Weighted cluster bounds for the mass-imbalanced Hubbard model on a chain with triangles, four-rings and four sites per cell at n = 1

Spin-½ electrons move on an infinite one-dimensional lattice with sites A, B, C and D in each cell. Each cell's bonds, with the far end's cell offset in brackets, are of four types:
  α: A–C, A–C(1)
  β: A–D, A–D(1)
  γ: B–D, B–D(1)
  δ: C–D
Coordination numbers are 4 for A, 2 for B, 3 for C, and 5 for D.

  H = Σ_bonds [−t↑ T↑_ij − t↓ T↓_ij] + Σ_sites U d_i,

with T↑_ij = c†_i↑ c_j↑ + h.c., T↓_ij = c†_i↓ c_j↓ + h.c., n_i = n_i↑ + n_i↓ and d_i = n_i↑ n_i↓. Here t↑ = 1, t↓ = 0.6 and U = 2. There is n = 1 electron per site, with any magnetization, and e is the ground-state energy per site. How well do clusters of 2 to 8 sites bound e from below?

Bounds are rounded outwards (lower ones down, upper ones up), and levels are rounded down unless marked “about”. Unless stated otherwise, gaps and percentages come from the printed numbers.

Single bonds. Sharing each site's terms equally among its bonds writes H − μ Σ n_i, with μ = 1, as a sum of two-site operators h.
  α, 2 per cell (1 = A, 2 = C): h = −T↑_12 − 0.6 T↓_12 + 0.5 d_1 + (2/3) d_2 − 0.25 n_1 − (1/3) n_2. With N = 0 to 4 electrons the lowest levels are 0, −7/24 − (1/24)√577 ≥ −1.2926, −1.9181, −7/24 − (1/24)√577 ≥ −1.2926 and 0.
  β, 2 per cell (1 = A, 2 = D): h = −T↑_12 − 0.6 T↓_12 + 0.5 d_1 + 0.4 d_2 − 0.25 n_1 − 0.2 n_2. The levels are 0, −0.225 − 0.025√1601 ≥ −1.2254, −1.8408, −0.225 − 0.025√1601 ≥ −1.2254 and 0.
  γ, 2 per cell (1 = B, 2 = D): h = −T↑_12 − 0.6 T↓_12 + d_1 + 0.4 d_2 − 0.5 n_1 − 0.2 n_2. The levels are 0, −0.35 − 0.05√409 ≥ −1.3612, −0.35 − 0.05√1073 ≥ −1.9879, −0.35 − 0.05√409 ≥ −1.3612 and 0.
  δ, 1 per cell (1 = C, 2 = D): h = −T↑_12 − 0.6 T↓_12 + (2/3) d_1 + 0.4 d_2 − (1/3) n_1 − 0.2 n_2. The levels are 0, −4/15 − (1/15)√226 ≥ −1.2689, −4/15 − (4/15)√37 ≥ −1.8888, −4/15 − (1/15)√226 ≥ −1.2689 and 0.
A cell has ⟨Σ n_i⟩ = 4, so e ≥ [2 × (−1.9181) + 2 × (−1.8408) + 2 × (−1.9879) − 1.8888 + 1 × 4]/4 = −2.3456.

Upper bounds come from trial states. Uncorrelated sites, filled at random so as to minimize just the on-site terms, have energy 0. A Hartree–Fock state (local spins up to 0.23, hardly any net spin) gives e ≤ −0.7492. Matrix-product states of bond dimension 16, 40 and 100 give e ≤ −0.7739, −0.7961 and −0.8024. A gap is the distance from a lower bound to −0.8024, relative to the energy 0.8024 gained over the uncorrelated sites.

Anderson's clusters. Averaging a ground state over the lattice's symmetries keeps its energy and gives equivalent terms equal means. So if a cluster operator h has the same total coefficient, for each type of term, as one cell of H − μ Σ n_i, then 4e − 4μ = ⟨h⟩, which is at least the lowest level λ of h over all sectors of particle number and Sᶻ. Each bound has its own best μ, and a cluster's means refer to a mixture of the lowest states of h with the right density. Several clusters (I, II, …) may share h, and then their λ add. In equal sharing, each of them counts once for every symmetric copy that it has per cell. The table gives the lower bound on e when each total is shared equally, and when the shares are optimized. Sites are named by position, so B1 is site B of cell 1.
row | sites | shape | bonds | largest sector | equal weights | optimized | gap | seconds
(a) | A0 C0 D0; A0 B0 D0 | triangle; path | 1α 1β 1δ; 1β 1γ | 9 | −1.5004 | −1.4200 | 77% | 0.4
(b) | A0 C0 D0; B0 D0 D1 | triangle; path | 1α 1β 1δ; 2γ | 9 | −1.3710 | −1.3682 | 71% | 0.3
(c) | A0 B0 C0 D0 | triangle, one dangling site | 1α 1β 1γ 1δ | 36 | −1.3903 | −1.3903 | 73% | <0.1
(d) | A0 B0 C0 D0 D1 | triangle, 4-ring | 1α 2β 2γ 1δ | 100 | −1.1440 | −1.1358 | 42% | 0.4
(e) | A0 B0 A1 C1 D1 | two triangles, one dangling site | 2α 2β 1γ 1δ | 100 | −1.1173 | −1.1173 | 39% | 0.2
(f) | A0 B0 C0 D0 C1 D1 | two triangles, 4-ring | 2α 2β 2γ 2δ | 400 | −1.0392 | −1.0392 | 30% | 0.4
(g) | A0 B0 A1 B1 C1 D1 | two triangles, two dangling sites | 2α 2β 2γ 1δ | 400 | −0.9475 | −0.9475 | 18% | 0.6
(h) | A0 B0 C0 D0 A1 C1 D1 | three triangles, 4-ring | 3α 3β 2γ 2δ | 1225 | −0.9784 | −0.9342 | 16% | 5
(i) | A0 A1 B1 C1 D1 A2 C2 D2 | four triangles, 4-ring | 4α 4β 2γ 2δ | 4900 | −0.9451 | −0.9225 | 15% | 24
With equal weights (c) and (h) each lose to some smaller cluster. Optimized, (h) with 7 sites beats every equal-weight row. At equal size, optimized (g) beats (f) despite having fewer bonds.

Number the sites as listed, from 1. Row (a) has bonds α 12, β 13, δ 23 in I and β 13, γ 23 in II. Its optimized weights, at μ = 1.87, round to
  h on I = −1.2 T↓_12 − 0.69 T↓_13 − 0.6 T↓_23 − 2 T↑_12 − 1.03 T↑_13 − T↑_23 + 2.11 d_1 + 2 d_2 − 0.38 d_3 − 2.05 n_1 − 1.87 n_2 − 0.26 n_3.
  h on II = −0.51 T↓_13 − 1.2 T↓_23 − 0.97 T↑_13 − 2 T↑_23 − 0.11 d_1 + 2 d_2 + 2.38 d_3 + 0.18 n_1 − 1.87 n_2 − 1.61 n_3.
With 0, 1, 2, … electrons the lowest levels are about 0.00, −4.45, −7.182, −7.179, −7.178, −6.73, −4.63 on I; 0.00, −3.86, −5.979, −5.980, −5.982, −5.02, −2.33 on II. The proved minima give e ≥ [−7.1818 − 5.9822 + 1.87 × 4]/4 = −1.4210. A separate certificate, not shown, has less rounded coefficients, and its own minima over all particle numbers give −1.4200.

Row (b) has bonds α 12, β 13, δ 23 in I and γ 12 13 in II. Its optimized weights, at μ = 1.27, round to
  h on I = −1.2 T↓_12 − 1.2 T↓_13 − 0.6 T↓_23 − 2 T↑_12 − 2 T↑_13 − T↑_23 + 2 d_1 + 2 d_2 + 1.51 d_3 − 1.27 n_1 − 1.27 n_2 − 0.9 n_3.
  h on II = −1.2(T↓_12 + T↓_13)/2 − 2(T↑_12 + T↑_13)/2 + 2 d_1 + 0.49(d_2 + d_3)/2 − 1.27 n_1 − 0.37(n_2 + n_3)/2.
The levels are about 0.00, −4.54, −7.166, −7.169, −6.12, −4.45, −1.37 on I; 0.00, −2.24, −3.25, −3.383, −3.385, −2.64, −0.79 on II. The proved minima give e ≥ [−7.1693 − 3.3853 + 1.27 × 4]/4 ≥ −1.3687. A separate certificate with less rounded coefficients gives −1.3682.

Row (d) has bonds α 13, β 14 15, γ 24 25, δ 34. Its optimized weights, at μ = 0.93, round to
  h = −1.2 T↓_13 − 0.67 T↓_14 − 0.53 T↓_15 − 0.71 T↓_24 − 0.49 T↓_25 − 0.6 T↓_34 − 2 T↑_13 − 1.1 T↑_14 − 0.9 T↑_15 − 1.17 T↑_24 − 0.83 T↑_25 − T↑_34 + 2 d_1 + 2 d_2 + 2 d_3 + 1.98 d_4 + 0.02 d_5 − 0.93 n_1 − 0.93 n_2 − 0.93 n_3 − 1.08 n_4 + 0.15 n_5.
The levels are about 0.00, −4.00, −6.34, −7.74, −8.19, −8.264, −8.15, −6.92, −5.33, −2.71, 0.56. The proved minimum gives e ≥ [−8.2639 + 0.93 × 4]/4 ≥ −1.1360. A separate certificate with less rounded coefficients gives −1.1358.

Row (h) has bonds α 13 16 56, β 14 17 57, γ 24 27, δ 34 67. In its certificate, at μ = 1.26, h is the sum over rows of the coefficient times the average of the operators.
operators | equal share | mean at equal shares (uncertified) | optimized coefficient, rounded
T↑_ij on α bonds, total −2:
  T↑_13 | 1/3 | 0.69 | −0.24
  T↑_16 | 1/3 | 0.49 | −0.97
  T↑_56 | 1/3 | 0.57 | −0.79
T↓_ij on α bonds, total −1.2:
  T↓_13 | 1/3 | 0.50 | −0.19
  T↓_16 | 1/3 | 0.58 | −0.53
  T↓_56 | 1/3 | 0.41 | −0.48
T↑_ij on β bonds, total −2:
  T↑_14 | 1/3 | 0.37 | −0.57
  T↑_17 | 1/3 | 0.12 | −0.98
  T↑_57 | 1/3 | 0.49 | −0.45
T↓_ij on β bonds, total −1.2:
  T↓_14 | 1/3 | 0.16 | −0.29
  T↓_17 | 1/3 | 0.30 | −0.51
  T↓_57 | 1/3 | 0.16 | −0.4
T↑_ij on γ bonds, total −2:
  T↑_24 | 1/2 | 0.61 | −0.86
  T↑_27 | 1/2 | 0.61 | −1.14
T↓_ij on γ bonds, total −1.2:
  T↓_24 | 1/2 | 0.62 | −0.52
  T↓_27 | 1/2 | 0.62 | −0.68
T↑_ij on δ bonds, total −1:
  T↑_34 | 1/2 | 0.48 | −0.11
  T↑_67 | 1/2 | 0.44 | −0.89
T↓_ij on δ bonds, total −0.6:
  T↓_34 | 1/2 | 0.59 | −0.04
  T↓_67 | 1/2 | 0.45 | −0.56
d_i on A, total 2:
  d_1 | 1/2 | 0.19 | 1.58
  d_5 | 1/2 | 0.18 | 0.42
d_i on C, total 2:
  d_3 | 1/2 | 0.16 | 0.12
  d_6 | 1/2 | 0.14 | 1.88
d_i on D, total 2:
  d_4 | 1/2 | 0.17 | 0.51
  d_7 | 1/2 | 0.17 | 1.49
n_i on A, total −1.26:
  n_1 | 1/2 | 0.99 | −0.9
  n_5 | 1/2 | 1.07 | −0.36
n_i on C, total −1.26:
  n_3 | 1/2 | 0.96 | −0.11
  n_6 | 1/2 | 0.87 | −1.15
n_i on D, total −1.26:
  n_4 | 1/2 | 0.95 | −0.29
  n_7 | 1/2 | 0.93 | −0.97
The terms that leave no choice add 2 d_2 − 1.26 n_2.
The levels are about 0.00, −3.43, −5.57, −7.15, −7.93, −8.47, −8.775, −8.778, −8.751, −8.61, −8.28, −7.62, −6.39, −4.51, −2.08. The proved minimum gives e ≥ [−8.7782 + 1.26 × 4]/4 ≥ −0.9346. A separate certificate with less rounded coefficients gives −0.9342. Equal weights let ⟨T↑_57⟩ exceed ⟨T↑_17⟩ by 0.37, and the optimum brings both to about 0.30.

Reweighting (h) gains 0.0442, or 25% of its gap at equal weights. By the unrounded bounds of separate runs, reweighting only T↑_ij gives 49% of that gain, only T↓_ij gives 13%, only n_i gives 4% and only d_i gives 1%. Reweighting all but T↑_ij gives 26%, all but T↓_ij gives 77%, all but n_i gives 58% and all but d_i gives 62%.

The gap 0.1318 of (h) splits among the terms of H by the difference of their uncertified means:
term | coefficient per site | mean in the bound | in the best trial state | part of the gap
T↑_ij on α bonds | −0.5 | 0.5396 | 0.5076 | 0.016
T↓_ij on α bonds | −0.3 | 0.5283 | 0.5146 | 0.004
T↑_ij on β bonds | −0.5 | 0.2993 | 0.2655 | 0.017
T↓_ij on β bonds | −0.3 | 0.2356 | 0.2008 | 0.010
T↑_ij on γ bonds | −0.5 | 0.5939 | 0.4885 | 0.053
T↓_ij on γ bonds | −0.3 | 0.6159 | 0.5224 | 0.028
T↑_ij on δ bonds | −0.25 | 0.4499 | 0.4252 | 0.006
T↓_ij on δ bonds | −0.15 | 0.4213 | 0.3632 | 0.009
d_i on A | 0.5 | 0.1800 | 0.1590 | −0.011
d_i on B | 0.5 | 0.2486 | 0.2257 | −0.011
d_i on C | 0.5 | 0.1497 | 0.1413 | −0.004
d_i on D | 0.5 | 0.1654 | 0.1949 | 0.015

Result: −0.9225 ≤ e ≤ −0.8024, a gap of 15%. The lower bound comes from row (i), by a separate certificate that is not shown. The best mean-field energy found, −0.7492, is too high by 0.0532 to 0.1733.